Rydberg blockade on a 13-site fragment of the face-centred cubic lattice, at detuning Δ = 0

Among 13 atoms, the blockaded pairs are 1–3, 1–5, 2–4, 2–6, 3–5, 3–7, 3–9, 3–11, 4–6, 4–8, 4–10, 4–13, 5–9, 5–11, 5–12, 6–10, 6–12, 6–13, 7–9, 8–10, 9–11, 9–12, 10–12, 10–13. No such pair may be doubly excited. In units of half the Rabi frequency, H = −Σ σˣᵢ − Δk on the allowed configurations, where k counts excited atoms and Δ = 0. Bound the lowest energy E₀.

Bounds, including those on Hψ/ψ, ⟨k⟩ and the cliques' levels, are rounded outwards (lower ones down, upper ones up). Widths come from the printed bounds.

Keeping the blockade only inside the cliques {1}, {2}, {3,5,9,11}, {4,6,10,13}, {7}, {8}, {12} enlarges the space, which can only lower the energy. Each clique is then a superatom whose drive grows as √size, with lowest level −√4 = −2 and −√1 = −1, so E₀ ≥ −2×2 − 5×1 = −9.

Off-diagonal elements are ≤ 0, so E₀ ≥ min Hψ/ψ for any ψ > 0 (Barta). The N(k) configurations with k excitations leave at most F(k) atoms free to be excited. Take ψ = 0.73ᵏ. Then Hψ/ψ (last column) is lowest for an excited set that leaves the most free:
k | N | such a set | its free atoms | F | −k/0.73 − 0.73F ≥
0 | 1 | {} | {1…13} | 13 | −9.49
1 | 13 | {1} | {2,4,6…13} | 10 | −8.67
2 | 54 | {1,7} | {2,4,6,8,10,11,12,13} | 8 | −8.58
3 | 84 | {1,7,11} | {2,4,6,8,10,12,13} | 7 | −9.22
4 | 63 | {1,2,7,11} | {8,10,12,13} | 4 | −8.4
5 | 27 | {1,2,7,8,11} | {12,13} | 2 | −8.31
6 | 7 | {1,2,7,8,11,12} | {13} | 1 | −8.95
7 | 1 | {1,2,7,8,11,12,13} | {} | 0 | −9.59
So this ψ gives E₀ ≥ −9.59. From above, ψ = 0.65ᵏ weights the rows by N×0.4225ᵏ ≈ 1, 5.49, 9.64, 6.34, 2.01, 0.363, 0.0398, 0.00240. The unrounded weights give ⟨k⟩ ≥ 2.165, so E₀ ≤ −(2/0.65)⟨k⟩ ≤ −6.66.

Now let ψ be any function of k. Barta gives E₀ ≥ −8.73 if every ratio r(k) = ψ(k+1)/ψ(k) has F(k)r(k) ≤ 8.73 − k/r(k−1). Rounding each down:
  r(0) = 8.73/13 → 0.6715
  r(1) = (8.73 − 1/0.6715)/10 → 0.724
  r(2) = (8.73 − 2/0.724)/8 → 0.7459
  r(3) = (8.73 − 3/0.7459)/7 → 0.6725
  r(4) = (8.73 − 4/0.6725)/4 → 0.6955
  r(5) = (8.73 − 5/0.6955)/2 → 0.7704
  r(6) = (8.73 − 6/0.7704)/1 → 0.9418
and finally 8.73 − 7/0.9418 ≈ 1.3 ≥ 0. This is a tridiagonal eigenproblem with squared off-diagonals (k+1)F(k) = 13, 20, 24, 28, 20, 12, 7. Rayleigh's upper bound replaces F(k) by its mean (k+1)N(k+1)/N(k), giving 13, 2²×54/13 ≈ 16.6, 3²×84/54 ≈ 14.0, 4²×63/84 ≈ 12.0, 5²×27/63 ≈ 10.7, 6²×7/27 ≈ 9.33, 7²×1/7 ≈ 7.00.

Or each excited atom brings its own factor:
atoms | neighbours | factor | true occupation ≈
1, 2, 7, 8 | 1: {3,5} | 0.89 | 0.43
11, 13 | 11: {3,5,9} | 0.82 | 0.39
12 | 12: {5,6,9,10} | 0.87 | 0.36
3, 4 | 3: {1,5,7,9,11} | 0.29 | 0.02
5, 6, 9, 10 | 5: {1,3,9,11,12} | 0.34 | 0.02
Of the 250 configurations, none is worse than the first of these three:
  {5,6,7,8} excited, none free: −2/0.34 − 2/0.89 ≥ −8.130
  {1,2,7,8,11,12,13} excited, none free: −4/0.89 − 2/0.82 − 1/0.87 ≥ −8.083
  {1,4,7,11,12} excited, none free: −2/0.89 − 1/0.29 − 1/0.82 − 1/0.87 ≥ −8.065
So E₀ ≥ −8.130, against −9.59 with one factor.

Barta's and Rayleigh's bounds, each optimized separately, with parameters counted after symmetry and widths relative to the 7.3138 that driving provably gains:
  ψ(k), from the two tridiagonal eigenvalues (7 parameters): [−8.7271, −6.7645], 27%
  a factor per excited atom (5 parameters): [−8.0503, −7.2974], 10%
  × a function of k (11 parameters): [−7.7427, −7.3051], 6.0%
  × a factor per free atom (14 parameters): [−7.4021, −7.3130], 1.2%
  × second-neighbour pair factors (20 parameters): [−7.3328, −7.3137], 0.26%
  eigenvector (all 250 configurations): [−7.3139, −7.3138]

Eigenvectors also give E₀ ≥ −6.6321 at Δ = −0.25 and −8.129 at 0.25. By concavity in Δ, the ground state's ⟨k⟩ lies between 4(7.3138 − 6.6321) = 2.7268 and 4(8.129 − 7.3138) = 3.2608.